# Squares that vanish on the high-spin state: the three half-filled orbitals of CaGa at 2.42 Å, taken as a quartet

CaGa, with its nuclei 2.42 Å apart along z. We keep 3 electrons in 3 localized ROHF/def2-TZVP orbitals of the quartet, and freeze the other 48. Half filled in the mean field: 1 = σ′(Ca–Ga), 2 = πx(Ca–Ga), 3 = πy(Ca–Ga).

H = Σ h_pq E_pq + ½ Σ (pq|rs) (E_pq E_rs − δ_qr E_ps), where E_pq = a†_p↑ a_q↑ + a†_p↓ a_q↓. It is defined by these rounded integrals, in millihartree, with h_pq = h_qp and (pq|rs) = (qp|rs) = (rs|pq). Any others are zero.
h11 = −546, h22 = −623, h33 = −623
(11|11) = 217, (11|22) = 172, (11|33) = 172, (22|22) = 272, (22|33) = 244, (33|33) = 272
(12|12) = 7, (13|13) = 7, (23|23) = 14

Proved bounds are rounded outwards. Means, estimates and other approximate numbers below are rounded one at a time, so a list of them can miss its exact total in the last digit, and one that shows as zero may just be small.

The determinant |↑↑↑⟩, with every spin up, is the only one with its spin, so it is an exact eigenstate. Its energy is E₀ = −546 − 623 − 623 + 172 + 172 + 244 − 7 − 7 − 14 = −1232. Is it the lowest state of 3 electrons, and by how much? The aim is to decide that by writing H − E₀ as a sum of squares |A|² = A†A with nothing left over.

Diagonalizing in floating point finds no lower state, so try to prove that there is none.

## Which squares can appear

The squares must add up to zero in this state, so each A must annihilate it. Write E12 for E_pq with p = 1 and q = 2, n1 = E11 and T12 = E12 + E21. The state has no singlet pair to remove and no room to add one, so P_pp = a_p↓ a_p↑ and P_pq = a_q↓ a_p↑ + a_p↓ a_q↑ annihilate it, and so do their adjoints. No electron can move either, so E_pq − δ_pq annihilates it too. Operators that remove a triplet pair don't, so the repulsion of triplet pairs has to be disposed of in some other way. Between the pairs pq and rs it is (pr|qs) − (ps|qr), with the lower triangle
12: 165
13: 0, 165
23: 0, 0, 230

## Cancelling the triplet repulsion

Each electron has two partners, so for any symmetric matrix λ we may subtract λ(1) + λ(2) from the repulsion of every pair if we add 2 λ to h. With three orbitals, λ has just as many elements as the triplet matrix, and cancels it exactly. The diagonal needs λ_pp + λ_qq = (pp|qq) − (pq|pq), and the rest λ_pq = (pq|rr) − (pr|rq), where r is the third orbital:
λ11 = 50, λ22 = 115, λ33 = 115

What remains is H − E₀ = Σ M_xy P_x†P_y + f. Between the pairs pq and rs, M is half of (pr|qs) + (ps|qr) for the shifted repulsion:
P11: 117
P22: 7, 42
P33: 7, 14, 42
P12: 0, 0, 0, 7
P13: 0, 0, 0, 0, 7
P23: 0, 0, 0, 0, 0, 14
The one-electron part f vanishes in the high-spin state. With its highest level taken as zero, it is
f = 53 − 53 n1

## Paying for the one-electron part

Let N_s = Σ |P_pp|² + ½ Σ_{p<q} |P_pq|² count the singlet pairs. It equals (3.75 − S(S + 1))/2 for total spin S, and so does the same sum for the adjoints. Call the margin of a matrix the largest γ for which its quadratic form is still a sum of squares after subtracting γ N_s. It is the lowest eigenvalue between normalized pairs, which we round down and check exactly. M has the margin 14, but f favours pairing the electrons in its lowest eigenvectors, and has to be paid for first.

The squares of the adjoints supply one-electron terms. For different p, q and r,
P_pp P_pp† − P_pp† P_pp = 1 − n_p
P_pq P_pq† − P_pq† P_pq = 2 − n_p − n_q
P_pq P_pp† − P_pp† P_pq = −E_pq
P_rq P_rp† − P_rp† P_rq = −E_pq
So look for a symmetric Q with Σ Q_xy (P_y P_x† − P_x† P_y) = f, up to a multiple of the fixed number of electrons. Then what remains is Σ Q_xy P_y P_x† + Σ (M − Q)_xy P_x†P_y. The simplest solution pays for each level with its own P_pp, and for each hop with the P_pp of the lower of its two orbitals:
Q(P11, P11) = 53
Q has the margin 0 and M − Q has 14, so H − E₀ ≥ 14 N_s.

There are more unknowns than equations, so the other pairs can share the load. A numerical search for the largest total margin reaches about 14.0 (computed, not proved), and its rounded Q gains nothing over the simplest solution, so we keep the simplest one.

## Result

So it is proved that the multiplet with S = 3/2 is the only ground state of this Hamiltonian, as Hund's first rule would suggest, with the energy −1232 exactly, and that every other spin lies above it by at least the amount in the table. Only these orbitals take part, and they were optimized for one spin, so this doesn't settle the molecule's own spin.
The last column comes from diagonalizing in floating point, and isn't part of the proof.

| S | N_s | lower bound on its energy minus E₀ | computed |
| --- | --- | --- | --- |
| 1/2 | 1.5 | 21 | 21.0 |

# The same method for the three half-filled orbitals of CaGa at 3.80 Å, taken as a quartet

CaGa, with its nuclei 3.80 Å apart along z. We keep 3 electrons in 3 localized ROHF/def2-TZVP orbitals of the quartet, and freeze the other 48. Half filled in the mean field: 1 = s(Ca), 2 = πx(Ca–Ga), 3 = πy(Ca–Ga).

H = Σ h_pq E_pq + ½ Σ (pq|rs) (E_pq E_rs − δ_qr E_ps), where E_pq = a†_p↑ a_q↑ + a†_p↓ a_q↓. It is defined by these rounded integrals, in millihartree, with h_pq = h_qp and (pq|rs) = (qp|rs) = (rs|pq). Any others are zero.
h11 = −535, h22 = −489, h33 = −489
(11|11) = 224, (11|22) = 149, (11|33) = 149, (22|22) = 213, (22|33) = 194, (33|33) = 213
(12|12) = 12, (13|13) = 12, (23|23) = 10

The determinant |↑↑↑⟩, with every spin up, is the only one with its spin, so it is an exact eigenstate. Its energy is E₀ = −535 − 489 − 489 + 149 + 149 + 194 − 12 − 12 − 10 = −1055. Is it the lowest state of 3 electrons, and by how much? The aim is to decide that by writing H − E₀ as a sum of squares |A|² = A†A with nothing left over.

Diagonalizing in floating point finds no lower state, so try to prove that there is none.

## Which squares can appear

The state has no singlet pair to remove and no room to add one, so P_pp = a_p↓ a_p↑ and P_pq = a_q↓ a_p↑ + a_p↓ a_q↑ annihilate it, and so do their adjoints. Operators that remove a triplet pair don't, so the repulsion of triplet pairs has to be disposed of in some other way. Between the pairs pq and rs it is (pr|qs) − (ps|qr), with the lower triangle
12: 137
13: 0, 137
23: 0, 0, 184

## Cancelling the triplet repulsion

Each electron has two partners, so for any symmetric matrix λ we may subtract λ(1) + λ(2) from the repulsion of every pair if we add 2 λ to h. The diagonal needs λ_pp + λ_qq = (pp|qq) − (pq|pq), and the rest λ_pq = (pq|rr) − (pr|rq), where r is the third orbital:
λ11 = 45, λ22 = 92, λ33 = 92

What remains is H − E₀ = Σ M_xy P_x†P_y + f. Between the pairs pq and rs, M is half of (pr|qs) + (ps|qr) for the shifted repulsion:
P11: 134
P22: 12, 29
P33: 12, 10, 29
P12: 0, 0, 0, 12
P13: 0, 0, 0, 0, 12
P23: 0, 0, 0, 0, 0, 10
The one-electron part f vanishes in the high-spin state. With its highest level taken as zero, it is
f = 140 − 140 n1

## Paying for the one-electron part

Let N_s = Σ |P_pp|² + ½ Σ_{p<q} |P_pq|² count the singlet pairs. It equals (3.75 − S(S + 1))/2 for total spin S, and so does the same sum for the adjoints. M has the margin 19, but f favours pairing the electrons in its lowest eigenvectors, and has to be paid for first.

The simplest solution pays for each level with its own P_pp, and for each hop with the P_pp of the lower of its two orbitals:
Q(P11, P11) = 140
Q has the margin 0 and M − Q has −11.7, so H − E₀ ≥ −11.7 N_s.

A numerical search for the largest total margin reaches about 3.3 (computed, not proved), and its rounded Q is
Q(P11, P11) = 131, Q(P22, P22) = 1, Q(P33, P33) = 1, Q(P12, P12) = 10, Q(P13, P13) = 10, Q(P11, P22) = 11, Q(P11, P33) = 11, Q(P22, P33) = 1
Q has the margin 0 and M − Q has 2.9, so H − E₀ ≥ 2.9 N_s.

## Result

So it is proved that the multiplet with S = 3/2 is the only ground state of this Hamiltonian, as Hund's first rule would suggest, with the energy −1055 exactly, and that every other spin lies above it by at least the amount in the table. Only these orbitals take part, and they were optimized for one spin, so this doesn't settle the molecule's own spin.
The last column comes from diagonalizing in floating point, and isn't part of the proof.

| S | N_s | lower bound on its energy minus E₀ | computed |
| --- | --- | --- | --- |
| 1/2 | 1.5 | 4.35 | 5.2 |

# The same method for the three half-filled orbitals of CaGa at 6.60 Å, taken as a quartet

CaGa, with its nuclei 6.60 Å apart along z. We keep 3 electrons in 3 localized ROHF/def2-TZVP orbitals of the quartet, and freeze the other 48. Half filled in the mean field: 1 = s(Ca), 2 = πx(Ca–Ga), 3 = πy(Ca–Ga).

H = Σ h_pq E_pq + ½ Σ (pq|rs) (E_pq E_rs − δ_qr E_ps), where E_pq = a†_p↑ a_q↑ + a†_p↓ a_q↓. It is defined by these rounded integrals, in millihartree, with h_pq = h_qp and (pq|rs) = (qp|rs) = (rs|pq). Any others are zero.
h11 = −492, h22 = −373, h33 = −373
(11|11) = 226, (11|22) = 124, (11|33) = 124, (22|22) = 162, (22|33) = 147, (33|33) = 162
(12|12) = 16, (13|13) = 16, (23|23) = 7

The determinant |↑↑↑⟩, with every spin up, is the only one with its spin, so it is an exact eigenstate. Its energy is E₀ = −492 − 373 − 373 + 124 + 124 + 147 − 16 − 16 − 7 = −882. Is it the lowest state of 3 electrons, and by how much? The aim is to decide that by writing H − E₀ as a sum of squares |A|² = A†A with nothing left over.

Let E be the lowest energy. Diagonalizing in floating point puts it below E₀, so first prove that.

## A trial state

H is small enough to diagonalize numerically, so we use the ground state and its energy to choose a short trial state, allowing up to seven configurations and 26 determinants in all. For an upper bound, mix these configurations, where |2↑0⟩ means a†_1↑ a†_1↓ a†_2↑ acting on the vacuum, and so on:
φ1 = |2↑0⟩
φ2 = |0↑2⟩
The determinant |2↑0⟩ has the energy −2·492 − 373 + 226 + 2·124 − 16 = −899. By the Slater–Condon rules, the lower triangle of ⟨φi|H + 899|φj⟩ is
φ1: 0
φ2: 16, 229
Take ψ = 20 φ1 − φ2. Then ⟨ψ|H + 899|ψ⟩ = −411 and ⟨ψ|ψ⟩ = 401, so E ≤ −899 − 411/401 ≤ −900.0.

That is at least 18 below E₀, so the high-spin state isn't the ground state, and something must be left over. The same squares will then bound how much lower the other spins can be.

## Which squares can appear

The state has no singlet pair to remove and no room to add one, so P_pp = a_p↓ a_p↑ and P_pq = a_q↓ a_p↑ + a_p↓ a_q↑ annihilate it, and so do their adjoints. Operators that remove a triplet pair don't, so the repulsion of triplet pairs has to be disposed of in some other way. Between the pairs pq and rs it is (pr|qs) − (ps|qr), with the lower triangle
12: 108
13: 0, 108
23: 0, 0, 140

## Cancelling the triplet repulsion

Each electron has two partners, so for any symmetric matrix λ we may subtract λ(1) + λ(2) from the repulsion of every pair if we add 2 λ to h. The diagonal needs λ_pp + λ_qq = (pp|qq) − (pq|pq), and the rest λ_pq = (pq|rr) − (pr|rq), where r is the third orbital:
λ11 = 38, λ22 = 70, λ33 = 70

What remains is H − E₀ = Σ M_xy P_x†P_y + f. Between the pairs pq and rs, M is half of (pr|qs) + (ps|qr) for the shifted repulsion:
P11: 150
P22: 16, 22
P33: 16, 7, 22
P12: 0, 0, 0, 16
P13: 0, 0, 0, 0, 16
P23: 0, 0, 0, 0, 0, 7
The one-electron part f vanishes in the high-spin state. With its highest level taken as zero, it is
f = 183 − 183 n1

## Paying for the one-electron part

Let N_s = Σ |P_pp|² + ½ Σ_{p<q} |P_pq|² count the singlet pairs. It equals (3.75 − S(S + 1))/2 for total spin S, and so does the same sum for the adjoints. M has the margin 14, but f favours pairing the electrons in its lowest eigenvectors, and has to be paid for first.

The simplest solution pays for each level with its own P_pp, and for each hop with the P_pp of the lower of its two orbitals:
Q(P11, P11) = 183
Q has the margin 0 and M − Q has −40.4, so H − E₀ ≥ −40.4 N_s.

A numerical search for the largest total margin reaches about −12.3 (computed, not proved), and its rounded Q is
Q(P11, P11) = 162, Q(P22, P22) = 1, Q(P33, P33) = 1, Q(P12, P12) = 22, Q(P13, P13) = 22, Q(P11, P22) = 14, Q(P11, P33) = 14, Q(P22, P33) = 1
Q has the margin −0.5 and M − Q has −12.3, so H − E₀ ≥ −12.8 N_s.

## Result

So it is proved that the ground state of this Hamiltonian lies between 18 and 19.2 below the high-spin state, and that each spin obeys the bound in the table.
The last column comes from diagonalizing in floating point, and isn't part of the proof.

| S | N_s | lower bound on its energy minus E₀ | computed |
| --- | --- | --- | --- |
| 1/2 | 1.5 | −19.2 | −18.1 |

# The same method for the three half-filled orbitals of Mn(CO)₂ with its Mn–C4 bond stretched to 2.25 Å, taken as a quartet

Mn(CO)₂, linear at the metal, with its Mn–C4 bond stretched from 1.91 to 2.25 Å. It lies along z. Bond lengths in Å: C4–O5 1.15. We keep 3 electrons in 3 localized ROHF/def2-SVP orbitals of the quartet, and freeze the other 50. Half filled in the mean field: 1 = sd(Mn), 2 = dxy(Mn), 3 = dx²−y²(Mn).

H = Σ h_pq E_pq + ½ Σ (pq|rs) (E_pq E_rs − δ_qr E_ps), where E_pq = a†_p↑ a_q↑ + a†_p↓ a_q↓. It is defined by these rounded integrals, in millihartree, with h_pq = h_qp and (pq|rs) = (qp|rs) = (rs|pq). Any others are zero.
h11 = −960, h22 = −1592, h33 = −1592
(11|11) = 290, (11|22) = 401, (11|33) = 401, (22|22) = 828, (22|33) = 793, (33|33) = 828
(12|12) = 15, (13|13) = 15, (23|23) = 17

The determinant |↑↑↑⟩, with every spin up, is the only one with its spin, so it is an exact eigenstate. Its energy is E₀ = −960 − 1592 − 1592 + 401 + 401 + 793 − 15 − 15 − 17 = −2596. Is it the lowest state of 3 electrons, and by how much? The aim is to decide that by writing H − E₀ as a sum of squares |A|² = A†A with nothing left over.

Diagonalizing in floating point finds no lower state, so try to prove that there is none.

## Which squares can appear

The state has no singlet pair to remove and no room to add one, so P_pp = a_p↓ a_p↑ and P_pq = a_q↓ a_p↑ + a_p↓ a_q↑ annihilate it, and so do their adjoints. Operators that remove a triplet pair don't, so the repulsion of triplet pairs has to be disposed of in some other way. Between the pairs pq and rs it is (pr|qs) − (ps|qr), with the lower triangle
12: 386
13: 0, 386
23: 0, 0, 776

## Cancelling the triplet repulsion

Each electron has two partners, so for any symmetric matrix λ we may subtract λ(1) + λ(2) from the repulsion of every pair if we add 2 λ to h. The diagonal needs λ_pp + λ_qq = (pp|qq) − (pq|pq), and the rest λ_pq = (pq|rr) − (pr|rq), where r is the third orbital:
λ11 = −2, λ22 = 388, λ33 = 388

What remains is H − E₀ = Σ M_xy P_x†P_y + f. Between the pairs pq and rs, M is half of (pr|qs) + (ps|qr) for the shifted repulsion:
P11: 294
P22: 15, 52
P33: 15, 17, 52
P12: 0, 0, 0, 15
P13: 0, 0, 0, 0, 15
P23: 0, 0, 0, 0, 0, 17
The one-electron part f vanishes in the high-spin state. With its highest level taken as zero, it is
f = 148 − 148 n1

## Paying for the one-electron part

Let N_s = Σ |P_pp|² + ½ Σ_{p<q} |P_pq|² count the singlet pairs. It equals (3.75 − S(S + 1))/2 for total spin S, and so does the same sum for the adjoints. M has the margin 30, but f favours pairing the electrons in its lowest eigenvectors, and has to be paid for first.

The simplest solution pays for each level with its own P_pp, and for each hop with the P_pp of the lower of its two orbitals:
Q(P11, P11) = 148
Q has the margin 0 and M − Q has 30, so H − E₀ ≥ 30 N_s.

A numerical search for the largest total margin reaches about 30.0 (computed, not proved), and its rounded Q gains nothing over the simplest solution, so we keep the simplest one.

## Result

So it is proved that the multiplet with S = 3/2 is the only ground state of this Hamiltonian, as Hund's first rule would suggest, with the energy −2596 exactly, and that every other spin lies above it by at least the amount in the table. Only these orbitals take part, and they were optimized for one spin, so this doesn't settle the molecule's own spin.
The last column comes from diagonalizing in floating point, and isn't part of the proof.

| S | N_s | lower bound on its energy minus E₀ | computed |
| --- | --- | --- | --- |
| 1/2 | 1.5 | 45 | 45.0 |

# The same method for the three half-filled orbitals of Mn(CO)₂ with its Mn–C4 bond stretched to 3.25 Å, taken as a quartet

Mn(CO)₂, linear at the metal, with its Mn–C4 bond stretched from 1.91 to 3.25 Å. It lies along z. Bond lengths in Å: C4–O5 1.15. We keep 3 electrons in 3 localized ROHF/def2-SVP orbitals of the quartet, and freeze the other 50. Half filled in the mean field: 1 = s(Mn), 2 = dxy(Mn), 3 = dx²−y²(Mn).

H = Σ h_pq E_pq + ½ Σ (pq|rs) (E_pq E_rs − δ_qr E_ps), where E_pq = a†_p↑ a_q↑ + a†_p↓ a_q↓. It is defined by these rounded integrals, in millihartree, with h_pq = h_qp and (pq|rs) = (qp|rs) = (rs|pq). Any others are zero.
h11 = −852, h22 = −1535, h33 = −1535
(11|11) = 259, (11|22) = 340, (11|33) = 340, (22|22) = 826, (22|33) = 791, (33|33) = 826
(12|12) = 9, (13|13) = 9, (23|23) = 17

The determinant |↑↑↑⟩, with every spin up, is the only one with its spin, so it is an exact eigenstate. Its energy is E₀ = −852 − 1535 − 1535 + 340 + 340 + 791 − 9 − 9 − 17 = −2486. Is it the lowest state of 3 electrons, and by how much? The aim is to decide that by writing H − E₀ as a sum of squares |A|² = A†A with nothing left over.

Diagonalizing in floating point finds no lower state, so try to prove that there is none.

## Which squares can appear

The state has no singlet pair to remove and no room to add one, so P_pp = a_p↓ a_p↑ and P_pq = a_q↓ a_p↑ + a_p↓ a_q↑ annihilate it, and so do their adjoints. Operators that remove a triplet pair don't, so the repulsion of triplet pairs has to be disposed of in some other way. Between the pairs pq and rs it is (pr|qs) − (ps|qr), with the lower triangle
12: 331
13: 0, 331
23: 0, 0, 774

## Cancelling the triplet repulsion

Each electron has two partners, so for any symmetric matrix λ we may subtract λ(1) + λ(2) from the repulsion of every pair if we add 2 λ to h. The diagonal needs λ_pp + λ_qq = (pp|qq) − (pq|pq), and the rest λ_pq = (pq|rr) − (pr|rq), where r is the third orbital:
λ11 = −56, λ22 = 387, λ33 = 387

What remains is H − E₀ = Σ M_xy P_x†P_y + f. Between the pairs pq and rs, M is half of (pr|qs) + (ps|qr) for the shifted repulsion:
P11: 371
P22: 9, 52
P33: 9, 17, 52
P12: 0, 0, 0, 9
P13: 0, 0, 0, 0, 9
P23: 0, 0, 0, 0, 0, 17
The one-electron part f vanishes in the high-spin state. With its highest level taken as zero, it is
f = 203 − 203 n1

## Paying for the one-electron part

Let N_s = Σ |P_pp|² + ½ Σ_{p<q} |P_pq|² count the singlet pairs. It equals (3.75 − S(S + 1))/2 for total spin S, and so does the same sum for the adjoints. M has the margin 18, but f favours pairing the electrons in its lowest eigenvectors, and has to be paid for first.

The simplest solution pays for each level with its own P_pp, and for each hop with the P_pp of the lower of its two orbitals:
Q(P11, P11) = 203
Q has the margin 0 and M − Q has 18, so H − E₀ ≥ 18 N_s.

A numerical search for the largest total margin reaches about 18.0 (computed, not proved), and its rounded Q gains nothing over the simplest solution, so we keep the simplest one.

## Result

So it is proved that the multiplet with S = 3/2 is the only ground state of this Hamiltonian, as Hund's first rule would suggest, with the energy −2486 exactly, and that every other spin lies above it by at least the amount in the table. Only these orbitals take part, and they were optimized for one spin, so this doesn't settle the molecule's own spin.
The last column comes from diagonalizing in floating point, and isn't part of the proof.

| S | N_s | lower bound on its energy minus E₀ | computed |
| --- | --- | --- | --- |
| 1/2 | 1.5 | 27 | 27.0 |

# The same method for the three half-filled orbitals of Mn(CO)₂ with its Mn–C4 bond stretched to 4.85 Å, taken as a quartet

Mn(CO)₂, linear at the metal, with its Mn–C4 bond stretched from 1.91 to 4.85 Å. It lies along z. Bond lengths in Å: C4–O5 1.15. We keep 3 electrons in 3 localized ROHF/def2-SVP orbitals of the quartet, and freeze the other 50. Half filled in the mean field: 1 = s(Mn), 2 = dxy(Mn), 3 = dx²−y²(Mn).

H = Σ h_pq E_pq + ½ Σ (pq|rs) (E_pq E_rs − δ_qr E_ps), where E_pq = a†_p↑ a_q↑ + a†_p↓ a_q↓. It is defined by these rounded integrals, in millihartree, with h_pq = h_qp and (pq|rs) = (qp|rs) = (rs|pq). Any others are zero.
h11 = −844, h22 = −1536, h33 = −1536
(11|11) = 261, (11|22) = 327, (11|33) = 327, (22|22) = 827, (22|33) = 793, (33|33) = 827
(12|12) = 7, (13|13) = 7, (23|23) = 17

The determinant |↑↑↑⟩, with every spin up, is the only one with its spin, so it is an exact eigenstate. Its energy is E₀ = −844 − 1536 − 1536 + 327 + 327 + 793 − 7 − 7 − 17 = −2500. Is it the lowest state of 3 electrons, and by how much? The aim is to decide that by writing H − E₀ as a sum of squares |A|² = A†A with nothing left over.

Diagonalizing in floating point finds no lower state, so try to prove that there is none.

## Which squares can appear

The state has no singlet pair to remove and no room to add one, so P_pp = a_p↓ a_p↑ and P_pq = a_q↓ a_p↑ + a_p↓ a_q↑ annihilate it, and so do their adjoints. Operators that remove a triplet pair don't, so the repulsion of triplet pairs has to be disposed of in some other way. Between the pairs pq and rs it is (pr|qs) − (ps|qr), with the lower triangle
12: 320
13: 0, 320
23: 0, 0, 776

## Cancelling the triplet repulsion

Each electron has two partners, so for any symmetric matrix λ we may subtract λ(1) + λ(2) from the repulsion of every pair if we add 2 λ to h. The diagonal needs λ_pp + λ_qq = (pp|qq) − (pq|pq), and the rest λ_pq = (pq|rr) − (pr|rq), where r is the third orbital:
λ11 = −68, λ22 = 388, λ33 = 388

What remains is H − E₀ = Σ M_xy P_x†P_y + f. Between the pairs pq and rs, M is half of (pr|qs) + (ps|qr) for the shifted repulsion:
P11: 397
P22: 7, 51
P33: 7, 17, 51
P12: 0, 0, 0, 7
P13: 0, 0, 0, 0, 7
P23: 0, 0, 0, 0, 0, 17
The one-electron part f vanishes in the high-spin state. With its highest level taken as zero, it is
f = 220 − 220 n1

## Paying for the one-electron part

Let N_s = Σ |P_pp|² + ½ Σ_{p<q} |P_pq|² count the singlet pairs. It equals (3.75 − S(S + 1))/2 for total spin S, and so does the same sum for the adjoints. M has the margin 14, but f favours pairing the electrons in its lowest eigenvectors, and has to be paid for first.

The simplest solution pays for each level with its own P_pp, and for each hop with the P_pp of the lower of its two orbitals:
Q(P11, P11) = 220
Q has the margin 0 and M − Q has 14, so H − E₀ ≥ 14 N_s.

A numerical search for the largest total margin reaches about 14.0 (computed, not proved), and its rounded Q gains nothing over the simplest solution, so we keep the simplest one.

## Result

So it is proved that the multiplet with S = 3/2 is the only ground state of this Hamiltonian, as Hund's first rule would suggest, with the energy −2500 exactly, and that every other spin lies above it by at least the amount in the table. Only these orbitals take part, and they were optimized for one spin, so this doesn't settle the molecule's own spin.
The last column comes from diagonalizing in floating point, and isn't part of the proof.

| S | N_s | lower bound on its energy minus E₀ | computed |
| --- | --- | --- | --- |
| 1/2 | 1.5 | 21 | 21.0 |